Blume–Capel model on the checkerboard lattice, with J₁, J₂, J₂′, J₄, h and D

The infinite checkerboard lattice consists of the integer points (x, y) with x + y odd, with metric R² = x² + y². Only symmetries that also keep the grid of points with x and y both even count. Each site has a spin S = 0 or ±1, and H = Σ J SᵢSⱼ + Σ D Sᵢ² − Σ h Sᵢ, counting each pair once, with couplings labelled by symmetry class.

class | R² | example | pairs per site
1 | 2 | (1,0) to (0,1) | 2
2 | 4 | (−1,0) to (1,0) | 1
2′ | 4 | (0,1) to (2,1) | 1
4 | 10 | (3,0) to (0,1) | 4

Bound the ground-state energy per site, E₀, for (J₁, J₂, J₂′, J₄, h, D) = (6, 3, 2, −2, 12, 11), (4, 3, 1, −2, 12, 8) and (6, −1, 3, −3, 12, 2).

With spatial averages M = ⟨S⟩, Q = ⟨S²⟩ and C = ⟨SᵢSⱼ⟩, the energy per site is E = 2J₁C₁ + J₂C₂ + J₂′C₂′ + 4J₄C₄ − hM + DQ. An inequality that holds in every state of a small cluster can be averaged over all the cluster's symmetry images. That makes it a linear constraint on these moments in any configuration, periodic or not. Below, a, b, c, … are the values on a cluster's sites, in order, and brackets give the classes of their pairs. Each step adds a constraint that the last optimum violates, and minimizes E again. The steps were picked from a wider search, with the final certificate known.

For (6, 3, 2, −2, 12, 11), E = −12M + 11Q + 12C₁ + 3C₂ + 2C₂′ − 8C₄. Term by term, E ≥ −37 at the moments (M, Q, C₁, C₂, C₂′, C₄) = (1, 0, −1, −1, −1, 1).
On the site a (1,0), the integer N = a has ⟨N⟩ = M and ⟨N²⟩ = Q, so N(N−1) ≥ 0 gives L₁ = −M + Q ≥ 0. It was −1 at the last optimum; now linear programming gives E ≥ −26 at (1, 1, −1, −1, −1, 1).
On (1,0), (0,1) [in class 1], (a+b)(a+b−1) ≥ 0 gives L₂ = −M + Q + C₁ ≥ 0. It was −1; now E ≥ −14 at (1, 1, 0, −1, −1, 1).
On the triangle a (1,0), b (−2,1), c (1,2) [ac in class 2′; ab, bc in 4], (a−b+c)(a−b+c−1) ≥ 0 gives L₃ = −M + 3Q + 2C₂′ − 4C₄ ≥ 0. It was −4; now E ≥ −11 at (0, 1, −1, −1, 1/2, 1).
On the square a (0,−1), b (−1,0), c (1,0), d (0,1) [ab, ac, bd, cd in 1; ad, bc in 2], N = a+b+c+d has ⟨N⟩ = 4M and ⟨N²⟩ = 4Q + 8C₁ + 4C₂, so N(N−1) ≥ 0 gives L₄ = −M + Q + 2C₁ + C₂ ≥ 0. It was −2; now E ≥ −7 at (1, 1, 0, 0, 1, 1).
On a (0,−1), b (1,0), c (3,0), d (0,1) [ab, bd in 1; ad, bc in 2; ac, cd in 4], N = a+b−c+d has ⟨N⟩ = 2M and ⟨N²⟩ = 4Q + 4C₁ − 4C₄, so N(N−1) ≥ 0 gives L₅ = −M + 2Q + 2C₁ − 2C₄ ≥ 0. It was −1; now E ≥ −5 at (1, 1, 0, 0, 0, 1/2).
On the sites of L₄, N = a+b+c+d has ⟨N⟩ = 4M and ⟨N²⟩ = 4Q + 8C₁ + 4C₂, so (N−1)(N−2) ≥ 0 gives L₆ = 1 − 6M + 2Q + 4C₁ + 2C₂ ≥ 0. It was −3; now E ≥ −23/12 at (1/4, 11/12, −2/3, 2/3, −1, 1/8).
On (1,0), (0,1), (2,1) [ab, ac in 1; bc in 2′], (a+b+c)(a+b+c−1) ≥ 0 gives L₇ = −3M + 3Q + 4C₁ + 2C₂′ ≥ 0. It was −8/3; now E ≥ −5/4 at (1/4, 1/4, 0, 0, 0, 1/8).
The certificate is E + 5/4 = (3/4)L₃ + (1/2)L₄ + (5/2)L₅ + (5/4)L₆ + (1/4)L₇, in which no term is negative. From above, a search of periodic cells suggests S = +1 where 3x + y ≡ 1 mod 8; otherwise S = 0 (8-site cell). Per cell SᵢSⱼ sums to 0 over 16, 0 over 8, 0 over 8 and 4 over 32 pairs, which matches the optimum, so E₀ = −5/4.
Relative to the ordering energy (a uniformly random configuration’s energy minus this one’s), 22/3 + 5/4 = 103/12, the gap went 417%, 288%, 149%, 114%, 67%, 44%, 7.8%, 0, and dropping one constraint reopens it to 38% (L₃), 5.8% (L₄), 50% (L₅), 44% (L₆) or 7.8% (L₇). For general couplings the multipliers are (4J₄ + 2D − 2J₁ − J₂′)/2 on L₁, (J₂ + J₂′ − J₁ − 2J₄)/4 on L₃, (2J₂ + 2J₄ − h + D)/2 on L₄, (J₁ − J₂ − J₂′ − 2J₄)/2 on L₅, (h − 2J₄ − D)/4 on L₆ and (J₁ − J₂ + J₂′ + 2J₄)/4 on L₇. Varying h alone, the proof holds for 7 ≤ h ≤ 13. Below 7 the structure is beaten by S = 0 everywhere, with moments (0, 0, 0, 0, 0, 0).

For (4, 3, 1, −2, 12, 8), E = −12M + 8Q + 8C₁ + 3C₂ + C₂′ − 8C₄. With L₁ to L₇, E ≥ −11/2 at (1, 1, 1/2, 1/2, 1, 1).
On (−1,0), (1,0) [in class 2], −a − b + ab ≥ −1 in all 3² states, so L₈ = 1 − 2M + C₂ ≥ 0. It was −1/2; now E ≥ −9/2 at (1, 1, 1/4, 1, 1/2, 3/4).
On a (0,−1), b (−1,0), c (1,0), d (3,0), e (0,1), add these lines, whose means follow the arrows:
  d − 2b − 3(a + c + e) → −10M
  a² + c² + e² → 3Q
  2(ac + ce) + ab + be → 6C₁
  2ae + bc − cd → 2C₂
  −(ad + de) → −2C₄
Over 3⁵ states the least sum is −3, so L₉ = 3 − 10M + 3Q + 6C₁ + 2C₂ − 2C₄ ≥ 0. It was −2; now E ≥ −7/2 at (3/4, 3/4, 1/2, 1/2, 1, 7/8).
On (0,−1), (3,0), (0,1) [ac in 2; ab, bc in 4], (a−b+c)(a−b+c−1) ≥ 0 gives L₁₀ = −M + 3Q + 2C₂ − 4C₄ ≥ 0. It was −1; now E ≥ −3 at (7/8, 7/8, 1/2, 1, 1, 15/16).
The certificate is E + 3 = (1/2)L₃ + L₅ + L₉ + (1/2)L₁₀. Take S = +1 where 3x − y ≡ 1, 3 mod 8; otherwise S = 0 (8-site cell). Per cell SᵢSⱼ sums to 2 over 16, 2 over 8, 2 over 8 and 12 over 32 pairs, and the moments are (1/2, 1/2, 1/8, 1/4, 1/4, 3/8), so E₀ = −3.
Relative to the ordering energy, 16/3 + 3 = 25/3, the gap went 30%, 18%, 6.0%, 0, and dropping one constraint reopens it to 24% (L₃), 24% (L₅), 18% (L₉) or 6.0% (L₁₀). The simpler choice of S = 0 at (1,0); otherwise S = +1, with periods (2,2), (2,−2) (4-site √2×√2 cell) has moments (3/4, 3/4, 1/2, 1/2, 1/2, 1/2), so the certificate's nonzero terms are L₃ = 1/2, L₅ = 3/4, L₉ = 3/4 and L₁₀ = 1/2, and it lies (1/2)·(1/2) + 3/4 + 3/4 + (1/2)·(1/2) = 2 above the lower bound.

For (6, −1, 3, −3, 12, 2), E = −12M + 2Q + 12C₁ − C₂ + 3C₂′ − 12C₄. With L₁ to L₁₀, E ≥ −211/14 at (4/7, 1, −3/14, 1, −3/14, 1/2).
On the sites of L₃, −ab + ac − bc ≥ −1 in all 3³ states, so L₁₁ = 1 + C₂′ − 2C₄ ≥ 0. It was −3/14; now E ≥ −379/26 at (7/13, 1, −15/52, 1, −3/26, 23/52).
On (1,0), (3,0), (0,1) [ac in 1; ab in 2; bc in 4], −ab + ac − bc ≥ −1 in all 3³ states, so L₁₂ = 1 + C₁ − C₂ − C₄ ≥ 0. It was −19/26; now E ≥ −73/6 at (1/3, 1, −1/3, 1/6, 0, 1/2).
On a (0,−1), b (1,0), c (3,0), d (0,1), add:
  c − (a + b + d) → −2M
  ab + bd → 2C₁
  ad − bc → 0, in class 2
  −(ac + cd) → −2C₄
Over 3⁴ states the least sum is −2, so L₁₃ = 1 − M + C₁ − C₄ ≥ 0. It was −1/6; now E ≥ −59/5 at (3/5, 1, −1/10, 3/5, −2/5, 3/10).
On the square a (1,0), b (0,1), c (2,1), d (1,2), add:
  −(a + b + c + d) → −4M
  ab + ac + bd + cd → 4C₁
  ad + bc → 2C₂′
Over 3⁴ states the least sum is −2, so L₁₄ = 1 − 2M + 2C₁ + C₂′ ≥ 0. It was −4/5; now E ≥ −11 at (1, 1, 1/2, 1, 0, 1/2).
On a (1,0), b (−2,1), c (0,1), d (2,1), e (4,1), f (1,2), add:
  b + e − 2(c + d) − 4(a + f) → −10M
  2(a² + f²) → 4Q
  2(ac + ad + cf + df) → 8C₁
  6af + cd − (bc + de) → 5C₂′
  −2(ab + ae + bf + ef) → −8C₄
Over 3⁶ states the least sum is −5, so L₁₅ = 5 − 10M + 4Q + 8C₁ + 5C₂′ − 8C₄ ≥ 0. It was −1; now E ≥ −21/2 at (1/2, 1, 0, 1/2, 0, 1/2).
The certificate is E + 21/2 = (1/4)L₁₁ + L₁₂ + (13/2)L₁₃ + (1/4)L₁₄ + (1/2)L₁₅. Take S = −1 at (0,−1), (3,0), (0,1), (1,4); otherwise S = +1, with periods (4,4), (4,−4) (16-site 2√2×2√2 cell). Per cell SᵢSⱼ sums to 0 over 32, 8 over 16, 0 over 16 and 32 over 64 pairs, which matches the optimum, so E₀ = −21/2.
Relative to the ordering energy, 4/3 + 21/2 = 71/6, the gap went 39%, 34%, 14%, 11%, 4.2%, 0, and dropping one constraint reopens it to 0.85% (L₁₁), 6.3% (L₁₂), 12% (L₁₃), 0.70% (L₁₄) or 4.2% (L₁₅). For general couplings the multipliers are (8J₁ + 5J₂ + 2J₂′ − 4J₄ − 5h)/4 on L₁₁, −J₂ on L₁₂, (8J₁ + 5J₂ − 2J₂′ − 4J₄ − 3h)/2 on L₁₃, (12J₁ + 5J₂ + 2J₂′ + 4J₄ − 5h)/4 on L₁₄, (h − 2J₁ − J₂)/2 on L₁₅ and 2h − 4J₁ − 2J₂ − D on (1 − Q). Varying h alone, the proof holds for 12 ≤ h ≤ 61/5.

The searches whose results were kept took 1 s.